A local energy with a node for a Morse-like well

(a) A particle on the line has H = −d²/dx² + V with V = (1/2)e^(−4x) − e^(−2x) − 16e^(−x) (ħ²/2m = 1). E₀ < E₁ < … are its levels. Bound the excited level E₁.
(b) As in (a), with V = e^(−4x) − e^(−2x) − 16e^(−x).
(c) As in (a), with V = 4e^(−4x) − e^(−2x) − 16e^(−x).

Bounds are rounded outwards (lower ones down, upper ones up). Gaps and percentages come from the rounded numbers as printed.

(a) Put y = e^(−x) > 0, so that y′ = −y and V = y⁴/2 − y² − 16y.

Let ξ = P exp(−∫W dx) have one node. States that vanish at ξ's node form a subspace of codimension one, on which Barta's argument works on each side, so E₁ ≥ inf U with U = Hξ/ξ = V + W′ − W² + (2WP′ − P″)/P. W is chosen to cancel the pole, and primes mean d/dx.

Take P = y − 2 and W = 13/6 − 2y²/3. Then
  2WP′ − P″ = 4y³/3 − 16y/3 = (4y²/3 + 8y/3)(y − 2)
  V + W′ − W² = y⁴/18 + 29y²/9 − 16y − 169/36
  U = y⁴/18 + 41y²/9 − 40y/3 − 169/36
  U + 43/3 = y⁴/18 + 41y²/9 − 40y/3 + 347/36 = (y − 3/2)²(y²/18 + y/6 + 211/72) + 2(y − 59/48)² + 3/128 ≥ 0
so E₁ ≥ −43/3 > −14.34.

Upper bound. The eigenvalues of H on any two-dimensional subspace, its Ritz values, lie above E₀ and E₁ in turn. Take φ = y⁴ e^(−3y) and the orthogonal χ = (y − 4/3)φ. Matrix elements are taken as (g, Hh) = ∫(g′h′ + Vgh). Averaging over the normalized φ², ⟨yⁿ⁺¹⟩/⟨yⁿ⟩ = (n + 8)/6, so ⟨y⟩ = 4/3, ⟨y²⟩ = 2, ⟨y³⟩ = 10/3, ⟨y⁴⟩ = 55/9, ⟨y⁵⟩ = 110/9 and ⟨y⁶⟩ = 715/27. Then
  (φ, Hφ) = ⟨y⁴/2 + 8y² − 40y + 16⟩ = 55/18 + 16 − 160/3 + 16 = −329/18
  (φ, Hχ) = ⟨y⁵/2 − 2y⁴/3 + 8y³ − 161y²/3 + 220y/3 − 64/3⟩ = 55/9 − 110/27 + 80/3 − 322/3 + 880/9 − 64/3 = −59/27
  (χ, Hχ) = ⟨y⁶/2 − 4y⁵/3 + 80y⁴/9 − 202y³/3 + 1385y²/9 − 1120y/9 + 256/9⟩ = 715/54 − 440/27 + 4400/81 − 2020/9 + 2770/9 − 4480/27 + 256/9 = −467/162
  ‖χ‖² = ⟨y² − 8y/3 + 16/9⟩ = 2 − 32/9 + 16/9 = 2/9
The Ritz values solve (E + 329/18)(E + 467/36) = 3481/162, so E₀ ≤ −125/8 − √((191/72)² + 3481/162) < −20.96 and E₁ ≤ −125/8 + √((191/72)² + 3481/162) < −10.28.

So −14.34 ≤ E₁ ≤ −10.28, a gap of 38% of the spacing E₁ − E₀ (10.6). Numerically (uncertified) E₁ ≈ −10.536. On the same scale the lower bound misses it by 36%, and the upper by 2.4%.

(b) Put y = e^(−x) > 0, so that y′ = −y and V = y⁴ − y² − 16y.

Take P = y − 3/2 and W = 7/4 − y². Then
  2WP′ − P″ = 2y³ − 9y/2 = (2y² + 3y)(y − 3/2)
  V + W′ − W² = 9y²/2 − 16y − 49/16
  U = 13y²/2 − 13y − 49/16
  U + 48/5 = 13y²/2 − 13y + 523/80 = (13/2)(y − 1)² + 3/80 ≥ 0
so E₁ ≥ −48/5 = −9.6.

Upper bound. Take φ = y⁴ e^(−4y) and the orthogonal χ = (y − 1)φ. Averaging over the normalized φ², ⟨yⁿ⁺¹⟩/⟨yⁿ⟩ = (n + 8)/8, so ⟨y⟩ = 1, ⟨y²⟩ = 9/8, ⟨y³⟩ = 45/32, ⟨y⁴⟩ = 495/256, ⟨y⁵⟩ = 1485/512 and ⟨y⁶⟩ = 19305/4096. Then
  (φ, Hφ) = ⟨y⁴ + 15y² − 48y + 16⟩ = 495/256 + 135/8 − 48 + 16 = −3377/256
  (φ, Hχ) = ⟨y⁵ − y⁴ + 15y³ − 67y² + 68y − 16⟩ = 1485/512 − 495/256 + 675/32 − 603/8 + 68 − 16 = −673/512
  (χ, Hχ) = ⟨y⁶ − 2y⁵ + 16y⁴ − 86y³ + 144y² − 88y + 16⟩ = 19305/4096 − 1485/256 + 495/16 − 1935/16 + 162 − 88 + 16 = −4455/4096
  ‖χ‖² = ⟨y² − 2y + 1⟩ = 9/8 − 2 + 1 = 1/8
The Ritz values solve (E + 3377/256)(E + 4455/512) = 452929/32768, so E₀ ≤ −11209/1024 − √((2299/1024)² + 452929/32768) < −15.28 and E₁ ≤ −11209/1024 + √((2299/1024)² + 452929/32768) < −6.60.

So −9.60 ≤ E₁ ≤ −6.60, a gap of 35% of the spacing E₁ − E₀ (8.69). Numerically (uncertified) E₁ ≈ −6.856. On the same scale the lower bound misses it by 32%, and the upper by 2.9%.

(c) Put y = e^(−x) > 0, so that y′ = −y and V = 4y⁴ − y² − 16y.

Take P = y − 1/2 and W = −2y². Then
  2WP′ − P″ = 4y³ − y = (4y² + 2y)(y − 1/2)
  V + W′ − W² = 3y² − 16y
  U = 7y² − 14y
  U + 7 = 7y² − 14y + 7 = 7(y − 1)² ≥ 0
so E₁ ≥ −7.

Take P = y − 2/3 and W = 13/6 − 4y. Then
  2WP′ − P″ = 8y² − 16y/3 = 8y(y − 2/3)
  V + W′ − W² = 4y⁴ − 17y² + 16y/3 − 169/36
  U = 4y⁴ − 17y² + 40y/3 − 169/36
  U + 5 = 4y⁴ − 17y² + 40y/3 + 11/36 = y(y − 6/5)²(4y + 48/5) + (7/25)(y − 1)² + 26y/375 + 23/900 ≥ 0
so E₁ ≥ −5.

Upper bound. Take φ = y² e^(−4y) and the orthogonal χ = (y − 1/2)φ. Averaging over the normalized φ², ⟨yⁿ⁺¹⟩/⟨yⁿ⟩ = (n + 4)/8, so ⟨y⟩ = 1/2, ⟨y²⟩ = 5/16, ⟨y³⟩ = 15/64, ⟨y⁴⟩ = 105/512, ⟨y⁵⟩ = 105/512 and ⟨y⁶⟩ = 945/4096. Then
  (φ, Hφ) = ⟨4y⁴ + 15y² − 32y + 4⟩ = 105/128 + 75/16 − 16 + 4 = −831/128
  (φ, Hχ) = ⟨4y⁵ − 2y⁴ + 15y³ − 87y²/2 + 22y − 2⟩ = 105/128 − 105/256 + 225/64 − 435/32 + 11 − 2 = −171/256
  (χ, Hχ) = ⟨4y⁶ − 4y⁵ + 16y⁴ − 55y³ + 195y²/4 − 14y + 1⟩ = 945/1024 − 105/128 + 105/32 − 825/64 + 975/64 − 7 + 1 = −279/1024
  ‖χ‖² = ⟨y² − y + 1/4⟩ = 5/16 − 1/2 + 1/4 = 1/16
The Ritz values solve (E + 831/128)(E + 279/64) = 29241/4096, so E₀ ≤ −1389/256 − √((273/256)² + 29241/4096) < −8.30 and E₁ ≤ −1389/256 + √((273/256)² + 29241/4096) < −2.54.

So −5.00 ≤ E₁ ≤ −2.54, a gap of 43% of the spacing E₁ − E₀ (5.77). Numerically (uncertified) E₁ ≈ −2.656. On the same scale the lower bounds −7.00 and −5.00 miss it by 75% and 41%, and the upper by 2.0%.